The dipole moment μ_z of GeH₂⁻ from energy bounds alone

GeH₂⁻ lies in the yz plane, with z pointing from Ge along the bisector of its two equal bonds. It has Ge–H = 1.64 Å and ∠HGeH = 91°. Ĥ is the Coulomb Hamiltonian of 7 electrons (28 more are frozen) in 6 orbitals: 8a₁² 4b₂² 9a₁² 4b₁¹ of Hartree–Fock (ROHF) in aug-cc-pVDZ, and the 2 virtual combinations closest to the STO-3G space. Its rounded integrals define a finite-basis problem, not the continuum one. Energies are in mEh, with totals counted from E(ROHF) = −2076.464 Eh. The spin-averaged Fock levels are 8a₁ −432 (66% on Ge), 4b₂ −208 (65% on H), 9a₁ −111 (76% on Ge), 4b₁ 102, 5b₂ 562 (66% on Ge) and 10a₁ 653 (58% on Ge). Percentages are uncertified weights of orbitals on sets of like atoms and, below, of vectors in excitations i → a of the ROHF determinant (only the largest are listed).

ψ is the lowest of 49 ²B₁ states (in C₂v), and A is the dipole moment μ_z, Σqz over all charges q, about the centre of nuclear charge (in D). Operators are projected on these states. Enclose ⟨A⟩ in ψ from the concavity of the lowest energy of Ĥ + λA, using a sharp floor under the second level and these trial states, found anew at each λ in fixed orbitals: Ritz vectors in the Hartree–Fock determinant's Krylov spaces. Bounds are rounded outwards. Widths are taken from the printed bounds; other table entries, intermediate steps and diagnostics use unrounded values.

As exceptions, the worked example's bounds on ⟨A⟩, its δ, each λ* and ratios quoted in the text come from the printed numbers. The Ritz bound U is rounded up, and Temple's L down.

Shell by shell, ROHF gives 9.056 (frozen electrons) − 2×2.252 (8a₁) − 2×3.691 (4b₂) + 2×1.068 (9a₁) + 0.240 (4b₁) ≈ −0.45. A's spectrum lies between A₋ = −17.9 and A₊ = 16.1. With ψ as a trial state, the lowest ²B₁ level of Ĥ + λ(A + 0.5) obeys E₀(λ) ≤ E₀(0) + λ(⟨A⟩ + 0.5). So ⟨A⟩ is enclosed by a Ritz bound U ≥ E₀(0) and Temple's L = E − σ²/(β − E) ≤ E₀(±λ), where E and σ are a trial state's mean energy and spread. β is the second level (at λ = 0, 69% 4b₂ → 5b₂) rounded down, and is proved by an untimed Cholesky factorization after lifting the lowest state. λ is in mEh per D.

Krylov 4 (4 functions) has U = −28.315. At λ = 2, L = −28.2113 − 7.9905²/(368 + 28.2113) ≈ −28.373, so ⟨A⟩ ≥ −0.5 + (−28.373 + 28.315)/2 ≈ −0.53. At λ = −2, L = −28.7297 − 8.5878²/(363 + 28.7297) ≈ −28.918, so ⟨A⟩ ≤ −0.5 + (−28.315 + 28.918)/2 ≈ −0.19.
λ | E | σ | β | L | ⟨A⟩
−10 | −33.461 | 12.6 | 347 | −33.880 | ≤ 0.06
−5 | −29.930 | 9.89 | 358 | −30.183 | ≤ −0.12
−2 | −28.730 | 8.59 | 363 | −28.918 | ≤ −0.19
−1 | −28.484 | 8.29 | 364 | −28.659 | ≤ −0.15
−0.5 | −28.390 | 8.17 | 365 | −28.560 | ≤ −0.01
0 | −28.315 | 8.08 | 366 | −28.481 | –
0.5 | −28.260 | 8.02 | 366 | −28.424 | ≥ −0.72
1 | −28.224 | 7.98 | 367 | −28.386 | ≥ −0.58
2 | −28.211 | 7.99 | 368 | −28.373 | ≥ −0.53
5 | −28.644 | 8.66 | 370 | −28.833 | ≥ −0.61
10 | −30.974 | 11.1 | 371 | −31.283 | ≥ −0.80

Summed over excited states, the uncertified curvature −E₀″(0) is χ = 2×4.66²/570 (55% 4b₂ → 5b₂) + 2×0.766²/722 (76% 8a₁ → 10a₁) + … ≈ 0.0792. If the uncertainty δ = U − L(0) = 0.166 and χ stayed constant, ±λ would give a width of 2δ/λ + χλ, which is least, 0.32, at λ* = √(0.332/0.0792) ≈ 2.0. Of the actual 0.34, rounding aside, about 48% comes from curvature, 26% from the errors of L and the rest from the error of U. Upper bounds E cannot replace L: doing so at λ = ±0.05 would claim [−0.37217, −0.36829], and miss the true −0.36733.

For each trial space, trying round λ in a range set by λ*, the excitation gap and A's spread, and with the width in units of 0.0862, the distance from ROHF's −0.4535 to the uncertified true −0.3673:
trial | dimension | ms each | δ | λ* | best λ tried | lower | upper | width
ROHF | 1 | <0.1 | 84 | 46 | ±20 | −7 | 6 | 150
Krylov 2 | 2 | 0.2 | 5.5 | 12 | ±10 | −1.4 | 0.8 | 26
Krylov 4 | 4 | 0.3 | 0.17 | 2.0 | ±2 | −0.53 | −0.19 | 3.9
Krylov 6 | 6 | 0.4 | 0.0098 | 0.50 | ±0.5 | −0.407 | −0.327 | 0.93
Krylov 8 | 8 | 0.6 | 0.00021 | 0.073 | ±0.1 | −0.374 | −0.361 | 0.15

From Krylov 4 to Krylov 8, δ shrinks 810-fold and the width 26-fold. The ROHF value, −0.4535, is first excluded by Krylov 6, and Krylov 8 proves that correlation in this space raises ⟨A⟩ by 0.079 to 0.093 D. ⟨A⟩ is negative, as Krylov 4 is the first to prove. Of the uncertified shift, 0.0862, changes of occupation (chiefly 8a₁ −0.010, 4b₂ −0.026, 9a₁ −0.018, 5b₂ +0.028 and 10a₁ +0.024) supply −0.0071. The other 0.0933 is off-diagonal, A_pq times the density matrix, with its largest terms from 4b₂–5b₂ (2×2.68×0.0128 ≈ 0.069), 8a₁–9a₁ (2×3.51×0.00695 ≈ 0.049) and 9a₁–10a₁ (2×2.51×(−0.00563) ≈ −0.028).

Varying ∠HGeH, with new orbitals but λ kept near its best value above, Krylov 8 gives:
∠HGeH | ROHF value | β − U | δ | λ | lower | upper
91° | −0.454 | 394 | 0.00021 | ±0.1 | −0.374 | −0.361
120° | 0.375 | 334 | 0.00055 | ±0.2 | 0.390 | 0.406
140° | 0.845 | 248 | 0.0029 | ±0.5 | 0.813 | 0.840
160° | 1.013 | 166 | 0.023 | ±0.5 | 0.90 | 1.01

So ⟨A⟩ rises at each step from 91° to 160°, and it has opposite signs at 91° and 120°.